Two-dimensional H₂⁺ at a bond length of 6, odd in x: a moment bootstrap for the energy, and which identities to add

An electron moves in the xz plane around two fixed nuclei on the z axis: A, of charge 1, at z = −3, and B, of charge 1, at z = 3. Its distances are a from A and b from B. E is the lowest level that is odd in x. In atomic units, without the constant Coulomb energy between A and B,
  H = −∇²/2 + V, with V = −1/a − 1/b.
A large variational calculation gives E ≈ −0.410420 (computed), and the continuum for this symmetry starts at 0. The task is to prove a lower bound without a basis set.

Use the elliptic coordinates λ = (a + b)/6 and μ = (a − b)/6, and let p = λ² − μ², so that λ ≥ 1, −1 ≤ μ ≤ 1 and V = −2λ/(3p). The lowest state is unique and has no nodes beyond those that its symmetry forces, so it is χ times a function of λ and μ that is even in μ, where χ = x. As ∇²χ = 0, ∇²(χf) = χΔf, where Δf = ∇²f + 2∇χ·∇f/χ. Then
  |∇λ|² = (λ² − 1)/(9p), |∇μ|² = (1 − μ²)/(9p), ∇λ·∇μ = 0, Δλ = λ/(3p), Δμ = −μ/(3p).

Let ψ be the lowest state, ⟨X⟩ the mean of X with weight |ψ|², and g = ∇ ln(ψ/χ). For any function f, ⟨f(H − E)⟩ = 0, which after integrating by parts reads
  ⟨f|g|²/2 + f(V − E) − Δf/4⟩ = 0.
For any vector field Y, integrating by parts gives
  ⟨Y·g + div Y/2⟩ = 0,
where div includes the weight |χ|², so that div(h∇v) = ∇h·∇v + hΔv. Here Y and ∇f must stay bounded near the charges, have no jumps, and grow at most like a power, so that no boundary term is left. The bootstrap keeps a few of these identities, forgets that they come from a wave function, and allows any probability distribution of the configuration and of g that satisfies them. The bound is the lowest energy of any allowed distribution. An identity that this distribution already satisfies can't improve it alone. One that it violates may not either, if other distributions tie with it. To prove a bound, add the identities with multipliers, so that f and Y become sums. Completing the square in g gives
  ⟨f(V − E) − Δf/4 + div Y/2 − |Y|²/(2f)⟩ ≤ 0, provided that f ≥ 0.
So if the function in these brackets is nowhere negative with E₀ in place of E, then (E − E₀)⟨f⟩ ≥ 0, and E ≥ E₀. “Proved” means that this was verified rigorously for all configurations by Bernstein subdivision. Proved bounds are rounded down, and the gaps and their percentages come from the bounds and E as printed. Limits are for ε → 0⁺, and a vanishing probability can still add to a mean that is large there. The distributions are rounded, so they meet even the kept identities only to within about 3% of their terms.

Each round scans a list of 26 simple identities for single additions, taking each f with its matching Y. It also looks for groups, by adding all the identities up to some degree and, if they gain, dropping the least useful in turn. It sets aside additions that gain too little, are numerically doubtful, or would bring more than 6 new identities or 17 in all. Of the rest it keeps the one with the largest estimate of ln(old gap/new gap)/(n + 1), even if another has a better bound. Here n is the number of identities added, and the gap is to the computed E. Any other additions shown are picked afterwards, and only if their bounds are worse and don't nearly tie. The tests on the distributions also come afterwards, and play no part in the choice.

Start with (1) and (2):
  (1) f = 1: ⟨|g|²⟩/2 − 2⟨λ/p⟩/3 − E = 0.
  (2) Y = ∇λ: ⟨∇λ·g⟩ + ⟨λ/p⟩/6 = 0.
With f = 1 and Y = 4∇λ, E ≥ −0.89 is proved, which leaves a gap of 0.48 to the computed E.
The allowed distribution with the lowest energy is about this one (computed), which no wave function has:
  probability 1 at λ = 2, μ = 1 (on the axis, 3.0 from B), with g = −4∇λ
  probability 4ε at λ = 1 + ε, μ = 1 (at B), with g = −4∇λ

Round 1. Some of the candidate identities, tested on this distribution with E = −0.89:
  (3) Y = μ∇μ: ⟨μ∇μ·g⟩ + ⟨1/p⟩/18 − 2⟨μ²/p⟩/9 = 0.
    Here the left side is 0 + 0.130 − 0.519 ≈ −0.389.
  (4) Y = μ²∇λ: ⟨μ²∇λ·g⟩ + ⟨λμ²/p⟩/6 = 0.
    Here the left side is −0.444 + 0.444 ≈ 0.000.
Adding identities to those kept so far would give (computed):
  (3): E ≥ −0.43
  (4): no gain (meaning under about 1% of what is left to gain)
Keep (3). With f = 1 and Y = 2.46∇λ − 2μ∇μ, E ≥ −0.4294 is proved, which leaves a gap of 0.019.
The allowed distribution with the lowest energy is about this one (computed), which no wave function has:
  probability 1 at λ = 1.35, μ = 0.7 (2.0 from B), with g = −2.46∇λ + 1.4∇μ

Round 2. Some of the candidate identities, tested on this distribution with E = −0.4294:
  (5) Y = μ³∇μ: ⟨μ³∇μ·g⟩ + ⟨μ²/p⟩/6 − ⟨μ⁴/p⟩/3 = 0.
    Here the left side is 0.0204 + 0.0613 − 0.0601 ≈ 0.0216.
  (4) as above.
    Here the left side is −0.0827 + 0.0827 ≈ 0.0000.
  (6) f = λ: ⟨λ|g|²⟩/2 − ⟨λ/p⟩/12 − 2⟨λ²/p⟩/3 − E⟨λ⟩ = 0.
    Here the left side is 0.336 − 0.084 − 0.912 + 0.580 ≈ −0.080.
  (7) Y = λ∇λ: ⟨λ∇λ·g⟩ + 2⟨λ²/p⟩/9 − ⟨1/p⟩/18 = 0.
    Here the left side is −0.228 + 0.304 − 0.042 ≈ 0.034.
Adding identities to those kept so far would give (computed):
  (5): E ≥ −0.4184
  (4): no gain
  (6) and (7): E ≥ −0.4265
Keep (5). With f = 1 and Y = 2.4∇λ + (0.6μ³ − 2.28μ)∇μ, E ≥ −0.4186 is proved, which leaves a gap of 0.0082.
The allowed distribution with the lowest energy is about this one (computed), which no wave function has:
  probability 0.9 at λ = 1.36, μ = 0.56 (2.4 from B), with g = −2.4∇λ + 1.17∇μ
  probability 0.1 at λ = 1.36, μ = 1 (on the axis, 1.1 from B), with g = −2.4∇λ + 1.68∇μ

Round 3. Some of the candidate identities, tested on this distribution with E = −0.4186:
  (8) Y = λμ∇μ: ⟨λμ∇μ·g⟩ + ⟨λ/p⟩/18 − 2⟨λμ²/p⟩/9 = 0.
    Here the left side is 0.0398 + 0.0532 − 0.0911 ≈ 0.0019.
  (6) as above.
    Here the left side is 0.302 − 0.080 − 0.868 + 0.569 ≈ −0.077.
  (7) as above.
    Here the left side is −0.217 + 0.289 − 0.039 ≈ 0.033.
  (4) as above.
    Here the left side is −0.0683 + 0.0683 ≈ 0.0000.
  (9) Y = μ⁵∇μ: ⟨μ⁵∇μ·g⟩ + 5⟨μ⁴/p⟩/18 − 4⟨μ⁶/p⟩/9 = 0.
    Here the left side is 0.0029 + 0.0487 − 0.0603 ≈ −0.0087.
Adding identities to those kept so far would give (computed):
  (8): no gain
  (6) and (7): E ≥ −0.4178
  (4): no gain
  (9): E ≥ −0.4158
Keep (9). With f = 1 and Y = 2.4∇λ + (−2.396μ + 1.07μ³ − 0.4μ⁵)∇μ, E ≥ −0.4159 is proved, which leaves a gap of 0.0055.
The allowed distribution with the lowest energy is about this one (computed), which no wave function has:
  probability 0.66 at λ = 1.36, μ = 0.41 (2.9 from B), with g = −2.4∇λ + 0.913∇μ
  probability 0.34 at λ = 1.36, μ = 0.86 (1.5 from B), with g = −2.4∇λ + 1.57∇μ

Round 4. Some of the candidate identities, tested on this distribution with E = −0.4159:
  (8) as above.
    Here the left side is 0.0347 + 0.0528 − 0.0884 ≈ −0.0009.
  (7) as above.
    Here the left side is −0.215 + 0.287 − 0.039 ≈ 0.033.
  (10) f = μ²: ⟨μ²|g|²⟩/2 − ⟨1/p⟩/18 + 2⟨μ²/p⟩/9 − 2⟨λμ²/p⟩/3 − E⟨μ²⟩ = 0.
    Here the left side is 0.090 − 0.039 + 0.065 − 0.265 + 0.151 ≈ 0.002.
  (11) f = λ²: ⟨λ²|g|²⟩/2 + ⟨1/p⟩/18 − 2⟨λ²/p⟩/9 − 2⟨λ³/p⟩/3 − E⟨λ²⟩ = 0.
    Here the left side is 0.40 + 0.04 − 0.29 − 1.17 + 0.77 ≈ −0.25.
  (4) as above.
    Here the left side is −0.0663 + 0.0663 ≈ 0.0000.
  (6) as above.
    Here the left side is 0.294 − 0.079 − 0.862 + 0.566 ≈ −0.081.
Adding identities to those kept so far would give (computed):
  (8): no gain
  (7), (10) and (11): E ≥ −0.4111
  (4) and (10): no gain
  (6) and (7): E ≥ −0.4150
Keep (7), (10) and (11). Leaving one of them out would give, for example (computed):
  (10) and (11) alone: no gain
  (7) and (11) alone: E ≥ −0.4117
With f = 1 + 0.02λ² + 0.0146μ² and Y = (2.1165 + 0.3λ)∇λ + (−2.4218μ + 1.01μ³ − 0.36μ⁵)∇μ, E ≥ −0.41113 is proved, which leaves a gap of 0.00071.
The allowed distribution with the lowest energy is about this one (computed), which no wave function has:
  probability 0.454 at λ = 1.19, μ = 0.42 (2.3 from B), with g = −2.4∇λ + 0.919∇μ
  probability 0.25 at λ = 1.3, μ = 0.86 (1.3 from B), with g = −2.4∇λ + 1.54∇μ
  probability 0.21 at λ = 2.05, μ = 0.27 (5.3 from B), with g = −2.52∇λ + 0.58∇μ
  probability 0.086 at λ = 1.91, μ = 0.89 (3.1 from B), with g = −2.48∇λ + 1.52∇μ

Round 5. Some of the candidate identities, tested on this distribution with E = −0.41113:
  (12) f = μ⁴: ⟨μ⁴|g|²⟩/2 − ⟨μ²/p⟩/3 + 2⟨μ⁴/p⟩/3 − 2⟨λμ⁴/p⟩/3 − E⟨μ⁴⟩ = 0.
    Here the left side is 0.057 − 0.096 + 0.116 − 0.158 + 0.085 ≈ 0.004.
  (13) Y = μ⁴∇λ: ⟨μ⁴∇λ·g⟩ + ⟨λμ⁴/p⟩/6 = 0.
    Here the left side is −0.0418 + 0.0395 ≈ −0.0023.
  (14) f = μ⁶: ⟨μ⁶|g|²⟩/2 − 5⟨μ⁴/p⟩/6 + 4⟨μ⁶/p⟩/3 − 2⟨λμ⁶/p⟩/3 − E⟨μ⁶⟩ = 0.
    Here the left side is 0.041 − 0.145 + 0.165 − 0.113 + 0.060 ≈ 0.008.
  (15) Y = μ⁶∇λ: ⟨μ⁶∇λ·g⟩ + ⟨λμ⁶/p⟩/6 = 0.
    Here the left side is −0.0307 + 0.0282 ≈ −0.0025.
  (6) as above.
    Here the left side is 0.335 − 0.078 − 0.858 + 0.600 ≈ −0.001.
  (4) as above.
    Here the left side is −0.0637 + 0.0638 ≈ 0.0001.
  (16) Y = λ²∇λ: ⟨λ²∇λ·g⟩ + 5⟨λ³/p⟩/18 − ⟨λ/p⟩/9 = 0.
    Here the left side is −0.411 + 0.512 − 0.104 ≈ −0.003.
  (8) as above.
    Here the left side is 0.0320 + 0.0522 − 0.0851 ≈ −0.0009.
Adding identities to those kept so far would give (computed):
  (12), (13), (14) and (15): E ≥ −0.41069
  (6): E ≥ −0.41106
  (4): no gain
  (16): E ≥ −0.41104
  (8): E ≥ −0.41106
Keep (12), (13), (14) and (15). Leaving one of them out would give, for example (computed):
  (12), (13) and (15) alone: E ≥ −0.41104
  (12), (13) and (14) alone: E ≥ −0.41096
With f = 1 + 0.022λ² + 0.0049μ² − 0.126μ⁴ + 0.117μ⁶ and Y = (2.1024 + 0.316λ − 0.35μ⁴ + 0.3μ⁶)∇λ + (−2.4603μ + 0.94μ³ − 0.11μ⁵)∇μ, E ≥ −0.4107 is proved, which leaves a gap of 0.00028.
One more round was tried, but did not end in a better proved bound.

With 12 identities, the gap is 0.058% of the first one, and 0.068% of the binding energy.